How a potential on C3 polarizes the rest of pentalene

Pentalene, C₈H₆, has the SMILES C1=CC2=CC=CC2=C1, whose order numbers its heavy atoms. It is held planar, with these (y, z) in Å and their images under (y, z) → (−y, −z): C1 (−0.07, 2.17), C2 (−1.18, 1.40), C3 (−0.73, 0), C4 (−1.14, −1.30). Hydrogens lie on the outer bisectors, with C–H = 1.09 Å. Ĥ is the Coulomb Hamiltonian of 8 π electrons (46 more are frozen) in 8 orbitals: π₁² π₂² π₃² π₄² of Hartree–Fock (RHF) in cc-pVDZ, and the 4 virtual π combinations closest to the STO-3G space. Its rounded integrals define a finite-basis problem, not the continuum one. Energies are in Eh, with totals counted from E(RHF) = −306.369 Eh. The Fock levels are π₁ −0.526 (21% each on C3 and C7), π₂ −0.411 (25% each on C1 and C5), π₃ −0.328 (24% each on C4 and C8), π₄ −0.273 (19% each on C1 and C5), π₅ 0.106 (21% each on C4 and C8), π₆ 0.315 (25% each on C1 and C5), π₇ 0.404 and π₈ 0.419 (32% each on C3 and C7). Percentages are uncertified weights of orbitals on atoms and, below, of vectors in excitations i → a of the RHF determinant (only the largest are listed).

ψ is the lowest of 900 ¹Ag states (in C₂h), with energy E₀. Let O_b be the number of π electrons on atom b, in Löwdin-orthogonalized projections of the valence STO-3G functions. Adding −εO_a to Ĥ, where a is C3, changes ⟨O_b⟩ by εR_b to first order. Bound R_b, first when b is C7. Bounds are rounded outwards. Widths are taken from the printed bounds; other table entries, intermediate steps and diagnostics use unrounded values.

As an exception, the self-response's ratio to the uncoupled one comes from the printed numbers. Its range is rounded outwards.

R_b = 2⟨f|K⁻¹|g⟩, where K = Ĥ − E₀, and f and g are the parts of O_aψ and O_bψ orthogonal to ψ. An untimed diagonalization, then verified, supplies ψ and the gap in K ⪰ Δ for each symmetry in which f has a part:
symmetry | states | lowest state | Δ | f consists of | ‖f‖ | ‖g‖ | ⟨f, g⟩
¹Ag | 899 | 60% π₄ → π₅ | 0.162 | 46% π₃ → π₈ and 14% π₁ → π₇ | 0.3915 | 0.3915 | 0.1533
¹Bu | 864 | 37% π₃ → π₅ | 0.249 | 46% π₁ → π₈ and 25% π₄ → π₈ | 0.4513 | 0.4513 | −0.2036

For any x and y, with residuals r = f − Kx and s = g − Ky, J = ⟨f, y⟩ + ⟨x, s⟩ is off by ⟨r|K⁻¹|s⟩. As ‖2K⁻¹ − 1/Δ‖ ≤ 1/Δ, R_b lies in 2J + (⟨r, s⟩ ± ‖r‖‖s‖)/Δ, summed over symmetries (Barnsley–Robinson). With x = y = 0 this is (0.1533 ± 0.3915×0.3915)/0.162 + (−0.2036 ± 0.4513×0.4513)/0.249 ≈ [−1.64, 1.90]. Taking x = f/ω, with f's mean excitation energy ω = 0.542 and 0.595, and y likewise, gives −0.1189 + (0.009755 ± 0.09877×0.09877)/0.162 + (−0.01025 ± 0.1012×0.1012)/0.249 ≈ [−0.21, 0.01]. Later rows make J stationary in larger spaces: the span of O_cψ over all atoms c, or excitations of the determinant. Widths are relative to the uncertified R_b = −0.0903.
x and y | dimension | ms | 2J | centre shift | ± | R_b | relative width | R_a
x = y = 0 | 0 | 11 | 0 | 0.129 | 1.764 | [−1.64, 1.90] | 3920% | [0.00, 3.53]
x ∝ f, y ∝ g | 2 | 15 | −0.119 | 0.019 | 0.101 | [−0.21, 0.01] | 244% | [1.25, 1.46]
span of all O_cψ | 7 | 16 | −0.134 | 0.034 | 0.088 | [−0.19, −0.01] | 199% | [1.26, 1.45]
singles | 16 | 28 | −0.075 | 0.137 | 0.91 | [−0.85, 0.98] | 2030% | [1.01, 2.84]
up to doubles | 152 | 26 | −0.073 | 0.127 | 0.827 | [−0.78, 0.89] | 1850% | [1.06, 2.73]
up to triples | 568 | 30 | −0.091 | 0.024 | 0.102 | [−0.17, 0.04] | 233% | [1.33, 1.55]
up to quadruples | 1194 | 62 | −0.09 | 0.012 | 0.068 | [−0.15, 0.00] | 166% | [1.34, 1.49]
up to quintuples | 1610 | 83 | −0.09031 | 0.00085 | 0.00236 | [−0.0919, −0.0871] | 5.3% | [1.3585, 1.3633]

2J is no bound off the diagonal: it is too high in the row 'singles' and too low in 'x ∝ f, y ∝ g'. Pooling the symmetries, with one gap and total norms, would make the doubles' interval 1.2 times as wide. The 7 vectors made from the correlated ψ give an interval 9.3 times narrower than the 152 excitations of the determinant.

For all atoms, beside the uncertified sum over uncoupled RHF orbitals:
b | bonds from C3 | ⟨f, g⟩ | uncoupled | x ∝ f, y ∝ g | span of all O_cψ | up to quintuples | first of all the trial spaces to fix the sign
C3 | 0 | 0.3569 | 1.408 | [1.25, 1.46] | [1.26, 1.45] | [1.3585, 1.3633] | x ∝ f, y ∝ g
C2 | 1 | −0.0469 | −0.052 | [−0.27, −0.06] | [−0.26, −0.07] | [−0.1738, −0.1693] | x ∝ f, y ∝ g
C4 | 1 | −0.2446 | −1.157 | [−1.12, −0.89] | [−1.11, −0.91] | [−1.0240, −1.0191] | x ∝ f, y ∝ g
C7 | 1 | −0.0503 | −0.075 | [−0.21, 0.01] | [−0.19, −0.01] | [−0.0919, −0.0871] | span of all O_cψ
C1 | 2 | 0.0034 | 0.033 | [−0.03, 0.16] | [−0.02, 0.16] | [0.0797, 0.0842] | up to quadruples
C5 | 2 | 0.0063 | 0.025 | [0.00, 0.19] | [0.01, 0.19] | [0.1158, 0.1203] | span of all O_cψ
C6 | 2 | −0.0199 | −0.193 | [−0.29, −0.08] | [−0.29, −0.10] | [−0.2137, −0.2092] | x ∝ f, y ∝ g
C8 | 2 | −0.0049 | 0.011 | [−0.17, 0.06] | [−0.15, 0.04] | [−0.0694, −0.0644] | up to quadruples

Alternation of the sign with the number of bonds provably fails at C6 and C8. The uncoupled estimate has the wrong sign at C8. By the best bounds on R_a, the self-response is 0.96 to 0.97 times the uncoupled one.